A Bose mixture of 2 + 8 particles with masses 1 and 5

In the 3D continuum (ħ = 1), 2 bosons A of mass 1 and 8 bosons B of mass 5 attract through −g/r, with g = 3 for AA, 2 for BB and 1 for AB. Bound the lowest energy E at zero total momentum.

Final and intermediate bounds are rounded outwards (lower ones down, upper ones up). Gaps come from the printed bounds.

1. Sharing the kinetic energy. Give like pairs k = (pᵢ − pⱼ)/2, and unlike ones, with i in A, k = xpᵢ − ypⱼ, where x + y = 1. Each k is conjugate to its pair's separation, so if the kinetic energy is Σ ak², H is a sum of hydrogen atoms, each at least −g²/(4a). Let S and S′ be each species' sum of p², and ±Q its total momentum. Then Σ k² is (2S − Q²)/4 over AA, (8S′ − Q²)/4 over BB, and 8x²S + 2y²S′ + 2xyQ² over AB. Matching the kinetic energy fixes the three a. The best x below comes from a scan.
x = 1/2: 0.328(2S − Q²)/4 + 0.008(8S′ − Q²)/4 + 0.168(2S + S′/2 + Q²/2) = S/2 + S′/10,
so E ≥ −(3²/0.328 + 28·2²/0.008 + 16·1²/0.168)/4 ≥ −3530.7.
x = 5/6: (1/21)(2S − Q²)/4 + (1/21)(8S′ − Q²)/4 + (3/35)(50S/9 + S′/18 + 5Q²/18) = S/2 + S′/10,
so E ≥ −(3²/(1/21) + 28·2²/(1/21) + 16·1²/(3/35))/4 = −8183/12 ≥ −682.0.
x = 0.8: (101/1445)(2S − Q²)/4 + (67/1445)(8S′ − Q²)/4 + (105/1156)(5.12S + 0.08S′ + 0.32Q²) = S/2 + S′/10,
so E ≥ −(3²/(101/1445) + 28·2²/(67/1445) + 16·1²/(105/1156))/4 ≥ −680.2.

2. Local energy. For ψ > 0, E is at least the least Hψ/ψ (Barta). Take a product of e^(−cr) over pairs, with c = μg and μ the reduced mass. Every 1/r cancels, each pair leaves −c²/(2μ), and each angle leaves −w cos θ, with w the product of the corner's two c over its mass. Maximize each triangle's three angles together. With unit vectors eᵢ along the opposite sides, taken round the triangle, Σ wᵢ cos θᵢ = w₁w₂w₃(Σ 1/wᵢ² − |Σ eᵢ/wᵢ|²)/2. Drop the square, unless one 1/w outweighs the other two: then the maximum is on a line, the two larger w less the smallest. Here c = 3/2 for AA, 5 for BB and 5/6 for AB, and the pairs leave −9/4 − 28·5 − 16·(5/12) = −1787/12.
Eight triangles AAB: w = 5/4, 5/4, 5/36 give at most 5/4 + 5/4 − 5/36 ≤ 2.362
56 triangles ABB: w = 25/36, 5/6, 5/6 give at most ((5/6)·(5/6)/(25/36) + (5/6)·(25/36)/(5/6) + (5/6)·(25/36)/(5/6))/2 ≤ 1.195
56 triangles BBB: w = 5, 5, 5 give at most 3·5/2 = 7.5
So E ≥ −1787/12 − 8·2.362 − 56·1.195 − 56·7.5 ≥ −654.8.

3. Product states. Any state bounds E from above, by −V²/(4T) after the best dilation, where V is its attraction and T its kinetic energy less the centre of mass's. N particles of mass m add N(1/m − 1/42)⟨p²⟩/2 to T. Clouds from e^(−ar) and e^(−br) have ⟨1/r₁₂⟩ = ab(a² + 3ab + b²)/(a + b)³, which is 5a/8 at a = b. For e^(−ar²/2) and e^(−br²/2) it's 2√(ab/(π(a + b))). T is 41/42 of an A's ⟨p²⟩ plus 74/105 of a B's.
With A in e^(−2r) and B in e^(−7r), T = (41/42)·4 + (74/105)·49 = 4036/105 and V = 3·5·2/8 + 56·5·7/8 + 16·2·7·(2² + 3·2·7 + 7²)/9³ ≥ 277.94. So E ≤ −277.94²/(4·(4036/105)) ≤ −502.4.
With A in e^(−r²/2) and B in e^(−6r²), T = 1.5·(41/42 + (74/105)·12) = 14.15 and V = (2/√π)(3·√(1/2) + 56·√6 + 16·√(12/13)) ≥ 174.52. So E ≤ −174.52²/(4·14.15) ≤ −538.1.

Result: −654.8 ≤ E ≤ −538.1. Relative to the trial state's total binding, 538.1, the gaps are 556% (shared kinetic energy at x = 1/2), 26.7% (shared kinetic energy at x = 5/6), 26.4% (shared kinetic energy at x = 0.8) and 21.7% (local energy).

Second case. 2 bosons A of mass 1 and 8 bosons B of mass 5 attract through −g/r, with g = 1 for AA, 1 for BB and 4 for AB.

1. Sharing the kinetic energy.
x = 1/2: 0.328(2S − Q²)/4 + 0.008(8S′ − Q²)/4 + 0.168(2S + S′/2 + Q²/2) = S/2 + S′/10,
so E ≥ −(1²/0.328 + 28·1²/0.008 + 16·4²/0.168)/4 ≥ −1256.8.
x = 5/6: (1/21)(2S − Q²)/4 + (1/21)(8S′ − Q²)/4 + (3/35)(50S/9 + S′/18 + 5Q²/18) = S/2 + S′/10,
so E ≥ −(1²/(1/21) + 28·1²/(1/21) + 16·4²/(3/35))/4 = −10787/12 ≥ −899.0.
x = 0.6: (8/35)(2S − Q²)/4 + (1/35)(8S′ − Q²)/4 + (15/112)(2.88S + 0.32S′ + 0.48Q²) = S/2 + S′/10,
so E ≥ −(1²/(8/35) + 28·1²/(1/35) + 16·4²/(15/112))/4 ≥ −724.0.

2. Local energy. Here c = 1/2 for AA, 5/2 for BB and 10/3 for AB, and the pairs leave −1/4 − 28·(5/4) − 16·(20/3) = −1703/12.
Eight triangles AAB: w = 5/3, 5/3, 20/9 give at most ((20/9)·(5/3)/(5/3) + (20/9)·(5/3)/(5/3) + (5/3)·(5/3)/(20/9))/2 ≤ 2.848
56 triangles ABB: w = 100/9, 5/3, 5/3 give at most ((100/9)·(5/3)/(5/3) + (100/9)·(5/3)/(5/3) + (5/3)·(5/3)/(100/9))/2 ≤ 11.24
56 triangles BBB: w = 5/4, 5/4, 5/4 give at most 3·(5/4)/2 = 1.875
So E ≥ −1703/12 − 8·2.848 − 56·11.24 − 56·1.875 ≥ −899.2.

3. Product states. T is 41/42 of an A's ⟨p²⟩ plus 74/105 of a B's.
With A in e^(−5r) and B in e^(−7r), T = (41/42)·25 + (74/105)·49 = 12377/210 and V = 5·5/8 + 28·5·7/8 + 64·5·7·(5² + 3·5·7 + 7²)/12³ ≥ 357.66. So E ≤ −357.66²/(4·(12377/210)) ≤ −542.6.
With A in e^(−5r²/2) and B in e^(−9r²/2), T = 1.5·((41/42)·5 + (74/105)·9) = 2357/140 and V = (2/√π)(√(5/2) + 28·√(9/2) + 64·√(45/14)) ≥ 198.27. So E ≤ −198.27²/(4·(2357/140)) ≤ −583.7.

Result: −724.0 ≤ E ≤ −583.7. Relative to the trial state's total binding, 583.7, the gaps are 115% (shared kinetic energy at x = 1/2), 54.0% (shared kinetic energy at x = 5/6), 24.0% (shared kinetic energy at x = 0.6) and 54.1% (local energy). Alone, each species' energy is at least −N²(N − 1)mg²/16 (Hall–Post), or −1/4 − 140 in all, so mixing gains at least 443.4.

Third case. 2 bosons A of mass 1 and 8 bosons B of mass 5 attract through −g/r, with g = 1 for AA, 3 for BB and 1 for AB.

1. Sharing the kinetic energy.
x = 1/2: 0.328(2S − Q²)/4 + 0.008(8S′ − Q²)/4 + 0.168(2S + S′/2 + Q²/2) = S/2 + S′/10,
so E ≥ −(1²/0.328 + 28·3²/0.008 + 16·1²/0.168)/4 ≥ −7900.
x = 5/6: (1/21)(2S − Q²)/4 + (1/21)(8S′ − Q²)/4 + (3/35)(50S/9 + S′/18 + 5Q²/18) = S/2 + S′/10,
so E ≥ −(1²/(1/21) + 28·3²/(1/21) + 16·1²/(3/35))/4 = −16499/12 ≥ −1375.
x = 7/8: (89/4205)(2S − Q²)/4 + (41/841)(8S′ − Q²)/4 + (336/4205)(49S/8 + S′/32 + 7Q²/32) = S/2 + S′/10,
so E ≥ −(1²/(89/4205) + 28·3²/(41/841) + 16·1²/(336/4205))/4 ≥ −1355.

2. Local energy. Here c = 1/2 for AA, 15/2 for BB and 5/6 for AB, and the pairs leave −1/4 − 28·(45/4) − 16·(5/12) = −3863/12.
Eight triangles AAB: w = 5/12, 5/12, 5/36 give at most 5/12 + 5/12 − 5/36 ≤ 0.6945
56 triangles ABB: w = 25/36, 5/4, 5/4 give at most ((5/4)·(5/4)/(25/36) + (5/4)·(25/36)/(5/4) + (5/4)·(25/36)/(5/4))/2 ≤ 1.820
56 triangles BBB: w = 45/4, 45/4, 45/4 give at most 3·(45/4)/2 ≤ 16.88
So E ≥ −3863/12 − 8·0.6945 − 56·1.820 − 56·16.88 ≥ −1375.

3. Product states. T is 41/42 of an A's ⟨p²⟩ plus 74/105 of a B's.
With A in e^(−r) and B in e^(−5r), T = 41/42 + (74/105)·25 = 781/42 and V = 5·1/8 + 84·5·5/8 + 16·5·(1² + 3·5 + 5²)/6³ ≥ 278.31. So E ≤ −278.31²/(4·(781/42)) ≤ −1041.
With A in e^(−r²/2) and B in e^(−27r²/2), T = 1.5·(41/42 + (74/105)·27) = 4201/140 and V = (2/√π)(√(1/2) + 84·√(27/2) + 16·√(27/28)) ≥ 366.78. So E ≤ −366.78²/(4·(4201/140)) ≤ −1120.

Result: −1355 ≤ E ≤ −1120. Relative to the trial state's total binding, 1120, the gaps are 605% (shared kinetic energy at x = 1/2), 22.8% (shared kinetic energy at x = 5/6), 21.0% (shared kinetic energy at x = 7/8) and 22.8% (local energy).